Bounds on BHe₂⁷⁺ (isosceles triangle with apex angle 150°, R = 0.8 bohr) carried over from other molecules

Two electrons move in the continuum around fixed nuclei: He(1) and He(2) are each a distance R from B, at an angle of 150°, where R = 0.8. In atomic units Ĥ = h₁ + h₂ + 1/r₁₂, with h = −∇²/2 − 2/r_He(1) − 5/r_B − 2/r_He(2). Energies omit the nuclear repulsion, 2·10/0.8 + 4/1.5455 ≈ 27.588. The point group is C2v, with He(1) at (0, 0.77, −0.12), B at (0, 0, 0.09) and He(2) at (0, −0.77, −0.12). How well do certified results for other charges and sizes bound the energy E of its lowest singlet and triplet, with no new integral?

Bounds are rounded outwards (lower ones down, upper ones up), with L/κ and its weighted sum rounded down and the cost of missing charge up. Percentages come from the printed numbers.

Let another molecule have the certified lower bound L, and fit on some of these centres when enlarged κ times. Scaling gives κT − ΣZ/r + 1/r₁₂ ≥ L/κ with its charges Z, where T is the kinetic energy. Averaging over equivalent placings shares those charges out. From a library of solved molecules of comparable charge and size, a linear program picks some, with weights w that use no more repulsion than Ĥ has (Σw ≤ 1), and leave a share t = 1 − Σwκ ≥ 0 of T. If charges totalling z are missing once w is rounded down, they and tT are bounded like a hydrogenic atom, which costs z²/t for singlets and 5z²/(8t) for triplets. Then E is at least Σ wL/κ less that cost. Each row names a molecule, its charges and the centres that it is put on, and κ is the first two centres' distance here over that in the molecule (rounded up if irrational).

singlets of diatomics | L | κ | Z at He(1) | Z at B | L/κ | w
LiHe³⁺ (3, 2) on B, He(1) | −10.109 | 0.8/1.5 = 8/15 | 1 | 3 | −18.955 | 1/3
Be₂⁶⁺ (4, 4) on He(1), B | −23.854 | 0.8/1 = 0.8 | 2 | 4 | −29.818 | 0.25
CB⁹⁺ (6, 5) on B, He(1) | −51.191 | 0.8/0.6 = 4/3 | 2.5 | 6 | −38.394 | 1/6
OC¹²⁺ (8, 6) on B, He(1) | −84.816 | 0.8/0.5 = 1.6 | 3 | 8 | −53.010 | 0.25
weighted sum |  | 1 | 2 | 5 | −33.4244 | 1

No charge is missing, so E ≥ −33.4244.

singlets of up to three centres | L | κ | Z at He(1) | Z at B | L/κ | w
BeHe₂⁶⁺ (2, 4, 2) on He(1), B, He(2) | −21.740 | 0.8/1 = 0.8 | 2 | 4 | −27.175 | 0.841
NeB¹³⁺ (10, 5) on B, He(1) | −119.619 | 0.8/0.4 = 2 | 2.5 | 10 | −59.810 | 0.105
NHe⁷⁺ (7, 2) on B, He(1) | −51.528 | 0.8/0.6 = 4/3 | 1 | 7 | −38.646 | 0.052
weighted sum |  | 7141/7500 | 1.9965 | 4.778 | −31.1439 | 0.998

With z = 2·0.0035 + 0.222 and t = 359/7500, E ≥ −31.1439 − 1.0956 = −32.2395. From above, the library's best singlet trial function for this shape, that of BeHe₂⁶⁺ (2, 4, 2) on He(1), B, He(2), with κ = 0.8, has T ≤ 13.540, 1/r₁₂ ≤ 2.162 and Σ1/r ≥ 2.061 at He(1)/He(2) and 7.298 at B, so E ≤ 13.540/0.8² + (2.162 − 4·2.061 − 5·7.298)/0.8 ≤ −32.058.

triplets of diatomics | L | κ | Z at He(1) | Z at B | L/κ | w
LiHe³⁺ (3, 2) on B, He(1) | −9.062 | 0.8/1.5 = 8/15 | 1 | 3 | −16.992 | 0.532
Be₂⁶⁺ (4, 4) on He(1), B | −22.842 | 0.8/1 = 0.8 | 2 | 4 | −28.553 | 0.038
OC¹²⁺ (8, 6) on B, He(1) | −74.797 | 0.8/0.5 = 1.6 | 3 | 8 | −46.749 | 0.406
ON¹³⁺ (8, 7) on He(1), He(2) | −70.569 | 1.545481/1 ≈ 1.54549 | 7.5 | 0 | −45.662 | 0.022
weighted sum |  | 149660117/150000000 | 1.991 | 4.996 | −30.1095 | 0.998

With z = 2·0.009 + 0.004 and t = 339883/150000000, E ≥ −30.1095 − 0.1336 = −30.2431.

triplets of up to three centres | L | κ | Z at He(1) | Z at B | L/κ | w
BeHe₂⁶⁺ (2, 4, 2) on He(1), B, He(2) | −17.891 | 0.8/1 = 0.8 | 2 | 4 | −22.364 | 1
weighted sum |  | 0.8 | 2 | 4 | −22.3640 | 1

With z = 1 and t = 0.2, E ≥ −22.3640 − 3.1250 = −25.4890. From above, the library's best triplet trial function for this shape, that of BeHe₂⁶⁺ (2, 4, 2) on He(1), B, He(2), with κ = 0.8, has T ≤ 11.188, 1/r₁₂ ≤ 0.992 and Σ1/r ≥ 2.491 at He(1)/He(2) and 5.025 at B, so E ≤ 11.188/0.8² + (0.992 − 4·2.491 − 5·5.025)/0.8 ≤ −25.140.

Solving this system directly shows the losses. In brackets is each bound's distance from the direct upper bound, relative to the ionization energy (the ion's ground energy, from a separate trial function, less this level's upper bound: −17.525 + 32.095 = 14.570 for ¹A₁, −17.525 + 25.227 = 7.702 for ³B₂):

spin | direct enclosure | direct, without electron repulsion | carried lower bounds | carried upper bound
singlet | [−32.0952926, −32.0952442] | −35.060 (20%) | −33.4244 (9.1%), −32.2395 (0.99%) | −32.058 (0.26%)
triplet | [−25.2279343, −25.2278652] | −26.510 (17%) | −30.2431 (65%), −25.4890 (3.4%) | −25.140 (1.1%)

The carried bounds alone put the triplet at least 6.5690 above the singlet.